The order of 2 forms of CH₃Al, by two-sided energy bounds

A. H₂CAlH is planar (yz), with C–Al–H′ in that order along the twofold axis z. It has C–H = 1.10 Å, C–Al = 1.79 Å, Al–H′ = 1.57 Å and ∠HCAl = 123°. Its state is the lowest ¹A₁ in C₂v, from 6a₁² 2b₂² 7a₁² 2b₁².
B. H₃CAl has C–Al in that order along the threefold axis z, and one H in the yz plane. It has C–H = 1.11 Å, C–Al = 2.00 Å and ∠HCAl = 112°. Its state is the lowest ¹A′ in Cs, from 2e⁴ 6a₁² 7a₁².

At each geometry Ĥ is the Coulomb Hamiltonian of 8 electrons (14 more are frozen) in 9 orbitals: the highest occupied orbitals of restricted Hartree–Fock in cc-pVDZ, and the virtual combinations that complete the STO-3G space by largest overlap, less the highest. Its rounded integrals define a finite-basis problem, not the continuum one. Bound the energy differences, in mEh, from k Lanczos steps on each Hartree–Fock (HF) determinant. Bounds are rounded outwards. Widths are taken from the printed bounds; other table entries, intermediate steps and diagnostics use unrounded values.

As exceptions, Ritz differences, bounds on differences and percentages based on them come from bounds that are already rounded. The percentage after “at least” is rounded down.

Count each spectrum from its own HF energy (−281.426 Eh for A), so that the first Lanczos element is a₁ = 0. Later diagonal elements are a_k, and off-diagonal ones b_k. β is the second level rounded down, proved by an untimed Cholesky factorization of the whole matrix with its lowest state lifted. Percentages are the largest uncertified weights of excitations.
form | HF energy | states | second level | β | largest part of b₁² | b₁ | a₂ | b₂
A | 0 | 1408 | 76% 2b₁ → 3b₁ | 252 | 18% 2b₂² → 4b₂² | 257.93 | 1396.36 | 566.14
B | −77.23418 | 2688 | 89% 7a₁ → 3e | 173 | 49% 2e² → 4e² | 266.03 | 1500.84 | 561.98

The lowest Ritz value U is an upper bound, and Temple's U − σ²/(β − U) a lower one. Lehmann's, the best from the same moments, is the lowest level after adding the diagonal element that makes β an eigenvalue. Take k = 2. For B, U = 1500.84/2 − √(1500.84²/4 + 266.03²) ≈ −45.76, with the residual σ = 561.98×45.76/√(266.03² + 45.76²) = 95.27, so Temple gives −45.76 − 95.27²/218.76 ≈ −87.3. Lehmann's extra element is 173 + 561.98²/(1500.84 − 173 + 266.03²/173) = 354.8, which gives −82.3. For A, U = 1396.36/2 − √(1396.36²/4 + 257.93²) ≈ −46.12, with the residual σ = 566.14×46.12/√(257.93² + 46.12²) = 99.65, so Temple gives −46.12 − 99.65²/298.12 ≈ −79.5. Lehmann's extra element is 252 + 566.14²/(1396.36 − 252 + 257.93²/252) = 479.6, which gives −74.6.

To enclose the difference between A and B (uncertified, 76.47), start from that of the HF energies, add a bound on the first one's correlation energy, and subtract the opposite bound on the second's. The correlation energies shown use Lehmann's bound:
k | ms | correlation, B | correlation, A | Ritz difference (no bound) | Temple | Lehmann | width/difference
1 | 7 | [−409.1, 0] | [−264.0, 0] | 77.2 | [−186.8, 486.4] | [−186.8, 486.4] | 8.8
2 | 12 | [−82.3, −45.7] | [−74.6, −46.1] | 76.8 | [43.4, 118.5] | [48.3, 113.5] | 0.85
3 | 17 | [−62.5, −51.2] | [−60.1, −52.2] | 76.23 | [64.0, 94.1] | [68.3, 87.6] | 0.25
4 | 21 | [−56.6, −53.4] | [−56.4, −54.1] | 76.53 | [72.9, 81.4] | [74.2, 79.8] | 0.073
6 | 29 | [−54.35, −54.03] | [−55.02, −54.73] | 76.53 | [75.97, 77.04] | [76.24, 76.86] | 0.0081
8 | 36 | [−54.133, −54.088] | [−54.876, −54.839] | 76.48 | [76.408, 76.564] | [76.446, 76.529] | 0.0011

Against the uncertified −54.10 and −54.86, the printed upper bounds at k = 4 are off by 0.7 and 0.76, which cancel to 0.06 in their difference. In the enclosure they add, along with Lehmann's 2.5 and 1.54, to 5.5 before its own rounding. The first row to prove that A lies above B is k = 2. Correlation within this space lowers the difference by at least 0.91%.

form | largest weights (uncertified) | correlation, k = 8 | above B | kJ/mol | CCSD(T), kJ/mol
A | 95% RHF and 1.6% 2b₁² → 3b₁² | [−54.876, −54.839] | [76.446, 76.529] | [200.70, 200.93] | 181.1
B | 95% RHF and 1.2% 7a₁² → 3e² | [−54.133, −54.088] | 0 | 0 | 0

No other symmetry of the same spin in this space falls below these bounds. The last column, uncertified, correlates the valence electrons in all of cc-pVDZ. It puts A 9.8% below the middle of its interval, an effect of the small space that the bounds do not cover.